Beyond T2 with three-electron density matrices: PNS with N–S at 2.7 Å, (8e, 8o)

The model geometry is linear, with these bond lengths in Å: P–N 1.52; N–S 1.56. From there N–S is set to 2.7 Å, the pieces moving rigidly. H is the Coulomb Hamiltonian of 8 electrons in the 8 natural orbitals of a ¹A₁ CASSCF/cc-pVDZ solution, with 15 inner orbitals (9 a₁, 3 b₁, 3 b₂) kept full. This finite model is defined by its integrals in double precision, and its lower bounds say nothing about the continuum.

Orbitals (C2v labels; main atomic weights; outer means beyond the valence shells):
1 (a₁): mainly s (σ); N 2s 76%, P 3p 21%
2 (a₁): σ(P–N, N–S); N 2p 73%, P 3p 18%
3 (b₁), 4 (b₂): π(P–N); N 2p 55%, P 3p 44%
5 (b₁), 6 (b₂): π*(P–N); P 3p 52%, N 2p 44%
7 (a₁): σ*(P–N); P 3p 34%, N 2p 23%, P 3s 10%, non-valence 17%
8 (a₁): partly outer σ

The determinant Φ with occupations |22220000⟩ lies at −792.5663 hartree. E is H's lowest singlet eigenvalue, in millihartree (mEh) from there, and −E will be called the correlation energy. How much of the gap that the two-electron conditions leave do the four three-electron conditions close, and which of them matter?

Energy bounds are rounded outwards (lower ones down, upper ones up). The gaps and percentages that follow come from the printed numbers, except the last sentence's shares, which are rounded to add up to 100%.

⟨H⟩ is linear in the one- and two-electron density matrices (the moments), so its minimum under conditions that every state obeys is a lower bound, here certified in interval arithmetic. The minimizing moments are called the optimum. With annihilators a, occupations n = a†a and their total N, ⟨B†B⟩ ≥ 0 for any linear combination B of monomials aa (D), a†a† (Q) or a†a (G). For aaa (T1) or a†aa (T2), the three-electron terms cancel in ⟨B†B + BB†⟩ ≥ 0. The moments are spin-invariant, and obey the sum rules ⟨X(N − 8)⟩ = ⟨XS_z⟩ = 0 for X = 1 or a†a.

Full CI (492 ¹A₁ functions) gives a state Ψ with the leading weights |22220000⟩ 0.899, |22111100⟩ 0.021, |22022000⟩ 0.019, |22200200⟩ 0.019, |21121010⟩ 0.0071, |21210110⟩ 0.0071. Ψ proves E ≤ −166.1197 and is numerically exact, so a lower bound's gap to that is its own slack. With two-electron moments alone:
conditions | E ≥ | gap | gap over −E | seconds
DQG | −182.02 | 15.9003 | 9.6% | 0.1
DQG+T1 | −173.53 | 7.4103 | 4.5% | 0.3
DQG+T1+T2 | −167.418 | 1.2983 | 0.78% | 1.6

T1 and T2 each ask only that a sum of two squares be positive. With three-electron moments as further unknowns, each square can be held positive alone: ⟨B†B⟩ ≥ 0 for B of type aaa (D3) and a†a†a† (Q3), which add up to T1, and a†aa (E3) and a†a†a (F3), which add up to T2. The sum rules, now also with X = a†a†aa, tie the 56 electron triples to the 28 pairs. The unknowns grow from 352 to 4,488, and the new conditions are matrices of these sizes, by spatial symmetry.
operators | a₁ | a₂ | b₁ | b₂
D3, Q3, spin 1/2 | 52 | 32 | 42 | 42
D3, Q3, spin 3/2 | 12 | 16 | 14 | 14
E3, F3, spin 1/2 | 160 | 96 | 128 | 128
E3, F3, spin 3/2 | 64 | 48 | 56 | 56

Each line below adds some of them to DQG+T1+T2. An eigenvalue is the least value of a condition's mean square over B with coefficients of norm 1, and the last column has those below −10⁻⁵ of the conditions left out, at the optimum found. That optimum is uncertified. Its three-electron moments do not enter ⟨H⟩ and need not be unique, so one violated inequality can sometimes be mended at no cost, even where the whole condition cannot.
added | E ≥ | gap over −E | share of the DQG+T1+T2 gap closed | seconds | eigenvalues
D3 and Q3 | −167.418 | 0.78% | 0% | 40 | E3 −0.012, F3 −0.013
E3 | −166.409 | 0.17% | 78% | 45 | Q3 −0.00049, F3 −0.00082
F3 | −166.364 | 0.15% | 81% | 50 | D3 −0.00028, Q3 −0.00002, E3 −0.00053
E3 and F3 | −166.2233 | 0.062% | 92% | 62 | Q3 −0.00001
all four | −166.2222 | 0.062% | 92% | 61 | –

With D3 and Q3, the optimum violates F3, for example on orbitals 3, 4 [π(P–N)] and 7 [σ*(P–N)]. For B = a†₃↑a†₄↑a₇↓, B†B = (1−n₃↑)(1−n₄↑)n₇↓ = n₇↓ − n₃↑n₇↓ − n₄↑n₇↓ + n₃↑n₄↑n₇↓ has the mean 0.00072 in Ψ, but −0.00005 in that optimum. T2 lets this pass, because the optimum's ⟨BB†⟩ is about 0.91, which makes up for it. Imposing this inequality alone gains next to nothing.

With E3, the optimum violates F3, for example on orbitals 1 [mainly s (σ)], 2 [σ(P–N, N–S)], 3 [π(P–N)], 5 [π*(P–N)] and 8 [partly outer σ]. Take B₁ = a†₂↑a†₈↑a₅↓, B₂ = a†₁↑a†₃↑a₂↓ and B₃ = a†₁↑a†₂↑a₃↓.
rounded mean of | Ψ | optimum
B₁†B₁ = (1−n₂↑)n₅↓(1−n₈↑) = n₅↓ − n₂↑n₅↓ − n₅↓n₈↑ + n₂↑n₅↓n₈↑ | 0.00390 | 0.00393
B₂†B₂ = (1−n₁↑)n₂↓(1−n₃↑) | 0.00064 | 0.00048
B₃†B₃ = (1−n₁↑)(1−n₂↑)n₃↓ | 0.00041 | 0.00033
B₁†B₂ = a†₅↓a₈↑a₂↑a†₁↑a†₃↑a₂↓ = −a†₁↑a†₃↑a†₅↓a₈↑a₂↓a₂↑ | 0.00022 | 0.00024
B₁†B₃ = −(1−n₂↑)a†₁↑a†₅↓a₈↑a₃↓ | 0.00108 | 0.00108
B₂†B₃ = −(1−n₁↑)a†₂↑a†₂↓a₃↓a₃↑ | −0.00004 | −0.00027
For B = B₁ − 2B₂ − 3B₃, the last column gives ⟨B†B⟩ = 0.00393 + 4×0.00048 + 9×0.00033 − 4×0.00024 − 6×0.00108 − 12×0.00027 = −0.00186, against 0.00231 in Ψ. T2 lets this pass, because the optimum's ⟨BB†⟩ is about 0.28, which makes up for it. Imposing this 3×3 block alone gains next to nothing.

With F3, the optimum violates E3, for example on orbitals 1 [mainly s (σ)], 3 [π(P–N)], 5 [π*(P–N)], 7 [σ*(P–N)] and 8 [partly outer σ]. Take B₁ = a†₃↓a₇↑a₁↑, B₂ = a†₇↓a₈↑a₅↑ and B₃ = a†₅↓a₈↑a₇↑.
rounded mean of | Ψ | optimum
B₁†B₁ = n₁↑(1−n₃↓)n₇↑ = n₁↑n₇↑ − n₁↑n₃↓n₇↑ | 0.00365 | 0.00373
B₂†B₂ = n₅↑(1−n₇↓)n₈↑ | 0.00058 | 0.00056
B₃†B₃ = (1−n₅↓)n₇↑n₈↑ | 0.00038 | 0.00035
B₁†B₂ = a†₁↑a†₇↑a₃↓a†₇↓a₈↑a₅↑ = −a†₁↑a†₇↑a†₇↓a₈↑a₅↑a₃↓ | 0.00016 | 0.00017
B₁†B₃ = −n₇↑a†₁↑a†₅↓a₈↑a₃↓ | 0.00107 | 0.00110
B₂†B₃ = −n₈↑a†₅↑a†₅↓a₇↓a₇↑ | −0.00003 | −0.00019
For B = B₁ − B₂ − 3B₃, the last column gives ⟨B†B⟩ = 0.00373 + 0.00056 + 9×0.00035 − 2×0.00017 − 6×0.00110 − 6×0.00019 = −0.00064, against 0.00073 in Ψ. T2 lets this pass, because the optimum's ⟨BB†⟩ is about 0.28, which makes up for it. Imposing this 3×3 block alone gains next to nothing.

The optima can be compared with Ψ. In this selection, n with no arrow counts both spins, and S is an orbital's spin.
rounded mean of | Ψ | all four | DQG+T1+T2 | DQG
n₁ | 1.979 | 1.979 | 1.979 | 1.971
n₂ | 1.969 | 1.969 | 1.968 | 1.965
n₃, n₄ | 1.919 | 1.919 | 1.916 | 1.907
n₅, n₆ | 0.084 | 0.084 | 0.087 | 0.096
n₇ | 0.030 | 0.030 | 0.031 | 0.033
n₈ | 0.016 | 0.016 | 0.016 | 0.025
a†₅↑a†₅↓a₃↓a₃↑ | −0.143 | −0.143 | −0.145 | −0.149
a†₇↑a†₇↓a₂↓a₂↑ | −0.058 | −0.058 | −0.058 | −0.061
a†₅↑a†₅↓a₁↓a₁↑ | −0.033 | −0.033 | −0.033 | −0.065
S₃·S₅ | −0.019 | −0.019 | −0.018 | −0.018
S₂·S₇ | −0.012 | −0.012 | −0.012 | −0.013

So −166.2222 ≤ E ≤ −166.1197. The three-electron conditions divide the gap by about 1.2983/0.1025 = 13, for 38 times the run time. What is left is the sum of the certificate's squares in Ψ. In the one found, before rounding, F3 holds 54%, E3 holds 43% and Q3 holds 3%.